Classical Heisenberg spins on the square lattice, with J₁, J₃, J₄, J₅ and J₆

The infinite square lattice consists of the integer points (x, y), with metric R² = x² + y². Each site has a classical unit vector S in three dimensions, and H = Σ J Sᵢ·Sⱼ, counting each pair once, with couplings labelled by symmetry class.

class | R² | example | pairs per site
1 | 1 | (0,0) to (1,0) | 2
3 | 4 | (0,0) to (2,0) | 2
4 | 5 | (0,0) to (2,1) | 4
5 | 8 | (0,0) to (2,2) | 2
6 | 9 | (0,0) to (3,0) | 2

Bound the ground-state energy per site, E₀, for (J₁, J₃, J₄, J₅, J₆) = (20, 15, 10, 17, −20), (−6, 1, 6, 1, 6), (−8, 1, 4, 1, 1) and (−5, 3, 2, 4, 3).

Decimal bounds are rounded outwards (lower ones down, upper ones up). The field that saturates the spins is rounded up, and gaps come from the printed bounds.

The Luttinger–Tisza method relaxes |S| = 1 on every site to ⟨|S|²⟩ = 1 on average. The energy is then a quadratic form in Fourier modes, so E₀ ≥ min λ(k), where λ is Λ = ½ Σ J e^(ik·r), summed over the separations r. Here k·r = ux + vy.
Λ = J₁(cos u + cos v) + J₃(cos 2u + cos 2v) + 2J₄(cos 2u cos v + cos u cos 2v) + 2J₅ cos 2u cos 2v + J₆(cos 3u + cos 3v)

Symmetric points of the zone give:
k₁ = (0°, 0°): 2J₁ + 2J₃ + 4J₄ + 2J₅ + 2J₆
k₂ = (180°, 0°): 2J₃ + 2J₅
k₃ = (180°, 180°): 2J₃ + 2J₅ − 2J₁ − 4J₄ − 2J₆

For (20, 15, 10, 17, −20), in terms of each class's mean C = ⟨Sᵢ·Sⱼ⟩, the energy per site is E = 40C₁ + 30C₃ + 40C₄ + 34C₅ − 40C₆ ≥ −184. A squared sum of the spins a, b, c, … of a cluster is never negative, and averaging it over the cluster's symmetry images constrains these means. Brackets give the classes of its pairs. Elaborate squares can do better than simple ones, but are listed only where they match the best bound from λ.
On the triangle a (0,0), b (3,0), c (1,2) [ac in class 4; bc in 5; ab in 6], ⟨|2b + c − a|²⟩ = 6 − 2C₄ + 4C₅ − 4C₆, so L₁ = 3 − C₄ + 2C₅ − 2C₆ ≥ 0.
On the 6-site cluster a (0,0), b (2,0), c (0,1), d (2,1), e (0,2), f (2,2) [ac, bd, ce, df in 1; ab, ae, bf, cd, ef in 3; ad, bc, cf, de in 4; af, be in 5], ⟨|a + b + c + d + e + f|²⟩ = 6 + 8C₁ + 10C₃ + 8C₄ + 4C₅, so L₂ = 3 + 4C₁ + 5C₃ + 4C₄ + 2C₅ ≥ 0.
On a (−1,0), b (1,0), c (2,0), d (0,1), e (0,2) [bc, de in 1; ad, bd in a further class 2, with R² = 2; ab in 3; ae, be, cd in 4; ce in 5; ac in 6], ⟨|b + 2c + d + e − a|²⟩ = 8 + 6C₁ − 2C₃ + 4C₄ + 4C₅ − 4C₆, so L₃ = 4 + 3C₁ − C₃ + 2C₄ + 2C₅ − 2C₆ ≥ 0.
On a (−1,0), b (0,0), c (2,0), d (0,1), e (1,2) [ab, bd in 1; ad, de in 2; bc in 3; be, cd, ce in 4; ae in 5; ac in 6], ⟨|b + 2c + d + e − a|²⟩ = 8 + 4C₃ + 10C₄ − 2C₅ − 4C₆, so L₄ = 4 + 2C₃ + 5C₄ − C₅ − 2C₆ ≥ 0. So E + 4264/53 = (366/53)L₁ + (322/53)L₂ + (832/159)L₃ + (386/159)L₄ + (576/53)(1 − C₆) ≥ 0.
In floating point, λ = 104, 64, 24 at the symmetric points. A numerical search suggests the line k = (q, 0). Along it, with t = cos q, λ = −80t³ + 138t² + 100t − 54, which is least at t = −0.2895. The least found is −69.4431, at k = (106.8°, 0°). A grid of N steps along each reciprocal period misses at most B(2π/N)²/8, where B sums bounds on Λ's second derivatives in those phases. With B = 992, the grids N = 8, 64, 8192 (refined only where needed, in interval arithmetic) have the least λ = −56.5685, −69.4430, −69.44314, and so prove E₀ ≥ −133.1, −70.7, −69.4433.
Coplanar spins at azimuth k·r on the site at r, with k = (106.8°, 0°), all at polar angle 90° (as whenever none is given), have C = (0.355484, 0.083539, −0.560977, −0.832921, 0.885257) and E ≤ −69.4431. So −69.4433 ≤ E₀ ≤ −69.4431. Relative to the size of the upper bound, the gaps were 165% (bonds), 16% (squares) and 0.00029% (Luttinger–Tisza, all from the grid and rounding). The lower bound used only ⟨|S|²⟩ = 1, so it holds for every mode. The uniform mode has eigenvalue 104, so at magnetization M, E ≥ −69.4433 + 173.4433M², and a field h ≥ 346.89, which adds −hM, saturates the spins.

For (−6, 1, 6, 1, 6), E = −12C₁ + 2C₃ + 24C₄ + 2C₅ + 12C₆ ≥ −52.
On (0,0), (1,0), (2,0) [ab, bc in 1; ac in 3], L₅ = ⟨|a − b + c|²⟩ = 3 − 4C₁ + 2C₃ ≥ 0.
On the sites of L₂, ⟨|b + c + f − a − d − e|²⟩ = 6 − 8C₁ − 2C₃ + 8C₄ − 4C₅, so L₆ = 3 − 4C₁ − C₃ + 4C₄ − 2C₅ ≥ 0.
On a (0,−1), b (−1,0), c (1,0), d (2,0), e (0,1), f (0,2) [cd, ef in 1; ab, ac, be, ce in 2; ae, bc in 3; ad, bf, cf, de in 4; df in 5; af, bd in 6], ⟨|a + 2b + c + d − e + 2f|²⟩ = 12 − 2C₁ + 2C₃ + 12C₄ + 4C₅ + 8C₆, so L₇ = 6 − C₁ + C₃ + 6C₄ + 2C₅ + 4C₆ ≥ 0. So E + 49/2 = (1/2)L₅ + (9/5)L₆ + (14/5)L₇ + (4/5)(1 + C₆) ≥ 0.
Here λ = 28, 4, −20 at the symmetric points. A numerical search suggests the line k = (q, q). Along it, with t = cos q, λ = 8t⁴ + 96t³ − 4t² − 72t, which is least at t = 1/2. The least found is −49/2, at k = (60°, 60°).
Coplanar spins with k = (60°, 60°) have C = (1/2, −1/2, −1/4, 1/4, −1) and E = −49/2. So E₀ = −49/2. The gaps were 112% (bonds) and 0 (squares).

For (−8, 1, 4, 1, 1), E = −16C₁ + 2C₃ + 16C₄ + 2C₅ + 2C₆ ≥ −38.
On the square a (0,0), b (2,0), c (0,2), d (2,2) [ab, ac, bd, cd in 3; ad, bc in 5], ⟨|a + b + c + d|²⟩ = 4 + 8C₃ + 4C₅, so L₈ = 1 + 2C₃ + C₅ ≥ 0.
On a (−1,−1), b (0,0), c (1,0), d (0,1) [bc, bd in 1; ab, cd in 2; ac, ad in 4], ⟨|a − b + c + d|²⟩ = 4 − 4C₁ + 4C₄, so L₉ = 1 − C₁ + C₄ ≥ 0.
On a (0,−2), b (−1,0), c (1,0), d (2,0), e (0,1) [cd in 1; be, ce in 2; bc in 3; ab, ac, de in 4; ad in 5; ae, bd in 6], ⟨|a + b − c + 2d + e|²⟩ = 8 − 4C₁ − 2C₃ + 4C₄ + 4C₅ + 6C₆, so L₁₀ = 4 − 2C₁ − C₃ + 2C₄ + 2C₅ + 3C₆ ≥ 0. So E + 680/37 = (10/37)L₅ + (8/37)L₇ + (30/37)L₈ + (516/37)L₉ + (14/37)L₁₀ ≥ 0.
Here λ = 6, 4, 2 at the symmetric points. A numerical search suggests the line k = (q, 0). Along it, with t = cos q, λ = 4t³ + 22t² − 3t − 17, which is least at t = 0.0670. The least found is −17.1010, at k = (86.2°, 0°). With B = 138, the grids N = 8, 64, 8192 have the least λ = −17, −17.0789, −17.1010, and so prove E₀ ≥ −27.7, −17.25, −17.1011.
Coplanar spins with k = (86.2°, 0°) have C = (0.53314, 0.00439, −0.46247, −0.99122, 0.40117) and E ≤ −17.1010. So −17.1011 ≤ E₀ ≤ −17.1010. The gaps were 122% (bonds), 7.5% (squares) and 0.00058% (Luttinger–Tisza, all from the grid and rounding).

For (−5, 3, 2, 4, 3), E = −10C₁ + 6C₃ + 8C₄ + 8C₅ + 6C₆ ≥ −38.
On a (−1,0), b (2,0), c (0,2), d (1,2) [cd in 1; ac, bd in 4; ad, bc in 5; ab in 6], ⟨|a + b + c + d|²⟩ = 4 + 2C₁ + 4C₄ + 4C₅ + 2C₆, so L₁₁ = 2 + C₁ + 2C₄ + 2C₅ + C₆ ≥ 0.
On the sites of L₂, ⟨|a + b − c − d + e + f|²⟩ = 6 − 8C₁ + 10C₃ − 8C₄ + 4C₅, so L₁₂ = 3 − 4C₁ + 5C₃ − 4C₄ + 2C₅ ≥ 0. So E + 810/47 = (152/47)L₈ + (236/47)L₉ + (92/47)L₁₀ + (6/47)L₁₁ + (14/47)L₁₂ ≥ 0.
Here λ = 18, 14, 10 at the symmetric points. The least found is −14.8535, at k = (78.9°, 21.3°). With B = 192, the grids N = 8, 64, 8192 have the least λ = −14, −14.8525, −14.8535, and so prove E₀ ≥ −28.9, −15.09, −14.8536.
Coplanar spins with k = (78.9°, 21.3°) have C = (0.562107, −0.094887, −0.360455, −0.681531, −0.054542) and E ≤ −14.8535. So −14.8536 ≤ E₀ ≤ −14.8535. The gaps were 156% (bonds), 16% (squares) and 0.00067% (Luttinger–Tisza, all from the grid and rounding).